Bottom of the lowest band, from local energies, in a base-centred monoclinic lattice with space group C2/m

A particle in the infinite continuum has H = −∇² + V, where

V = C₁ − C₂
C₁ = cos z
C₂ = cos x cos y

The coordinates are the phases bᵢ·r of the conventional cell's reciprocal basis, so ∇² = ∂x² + 0.5∂x∂z + 1.25∂y² + 1.5∂z², with energies in units of ħ²b₁²/2m. Reciprocal vectors G = (h, j, l) have integer entries with h + j even, and |G|² = h² + 0.5hl + 1.25j² + 1.5l². Bound the least energy E₀, which is measured from V's mean.

Bounds are rounded outwards (lower ones down, upper ones up). Percentages come from the printed numbers.

Term by term, V ≥ v = −(1×1 + 1×1) = −2. To improve on E₀ ≥ −2, write H = (∇ + ∇S)†·(∇ + ∇S) + ε, with S real and periodic. Here ε = V + ∇²S − |∇S|² is the local energy of exp(−S). The first term is nonnegative and annihilates exp(−S), so min ε ≤ E₀ ≤ max ε (Barta).

Build S from C₁ and C₂. Each symmetrized wave C below has −∇²C = tC, so its coefficient in ∇Cᵢ·∇Cⱼ is that in CᵢCⱼ times (tᵢ + tⱼ − t)/2.

wave | t | size at most
C₁ | 1.5 | 1
C₂ | 2.25 | 1
C₃ = cos(x − z) cos y | 3.25 | 1
C₄ = cos 2x | 4 | 1
C₅ = cos(x + z) cos y | 4.25 | 1
C₆ = cos 2y | 5 | 1
C₇ = cos 2z | 6 | 1
C₈ = cos 2x cos 2y | 9 | 1

C₁² = 1/2 + (1/2) C₇, so |∇C₁|² = 3/4 − (3/4) C₇
C₁C₂ = (1/2) C₃ + (1/2) C₅, so ∇C₁·∇C₂ = (1/8) C₃ − (1/8) C₅
C₂² = 1/4 + (1/4) C₄ + (1/4) C₆ + (1/4) C₈, so |∇C₂|² = 9/16 + (1/16) C₄ − (1/16) C₆ − (9/16) C₈

For S = s₁C₁ + s₂C₂, ε has mean −0.75 s₁² − 0.5625 s₂², and its terms include C₁ times 1 − 1.5 s₁ and C₂ times −1 − 2.25 s₂.

The coefficients 2/3 and −4/9 would make ∇²S cancel V. Tuned for a term-by-term estimate, S = 0.43 C₁ − 0.44 C₂ gives
ε = −0.247575 + 0.355 C₁ − 0.01 C₂ + 0.0473 C₃ − 0.0121 C₄ − 0.0473 C₅ + 0.0121 C₆ + 0.138675 C₇ + 0.1089 C₈.
The waves add up to at most 0.7314 in size, so E₀ ≥ −0.979.

Tuned for the true minimum, S = 0.42 C₁ − 0.38 C₂ gives
ε = −0.213525 + 0.37 C₁ − 0.145 C₂ + 0.0399 C₃ − 0.009025 C₄ − 0.0399 C₅ + 0.009025 C₆ + 0.1323 C₇ + 0.081225 C₈.
Subdivision proves −0.630 ≤ ε ≤ 0.52 everywhere.

Since min ε is concave in S, it can be maximized numerically, and then proved by subdivision. The listed waves join S in order of their terms' sizes in the last ε above. The shortfall is measured from the upper end of −0.39558 ≤ E₀ ≤ −0.39557, which Ritz's method and a Schur complement give in 672 fully symmetric functions (the ground state is positive, so it has that symmetry).

waves in S | rounded coefficients of C₁, C₂ | E₀ ≥ | relative shortfall | time
C₁ and C₂ | 0.41, −0.38 | −0.630 | 59% | 72 ms
+ C₇, C₈ | 0.53, −0.43 | −0.481 | 22% | 75 ms
+ C₃, C₄, C₅, C₆ | 0.55, −0.43 | −0.444 | 12% | 0.2 s
+ 8 more from the previous row's ε | 0.59, −0.44 | −0.409 | 3.4% | 0.96 s
+ 16 more from the previous row's ε | 0.61, −0.44 | −0.3977 | 0.54% | 1.1 s

Add one wave to C₁ and C₂ and optimize again. C₃ with a rounded coefficient of 0.010 gives E₀ ≥ −0.601 (removing 12% of the shortfall), C₄ with 0.0037 gives −0.616 (6.0%), C₅ with −0.0082 gives −0.601 (12%), C₆ with −0.0027 gives −0.617 (5.5%), C₇ with 0.025 gives −0.556 (32%) and C₈ with 0.012 gives −0.551 (34%).

Second-order perturbation theory gives −1²×(1/2)/1.5 − 1²×(1/4)/2.25 ≈ −0.4444, which is provably too low, by about 12% of |E₀|.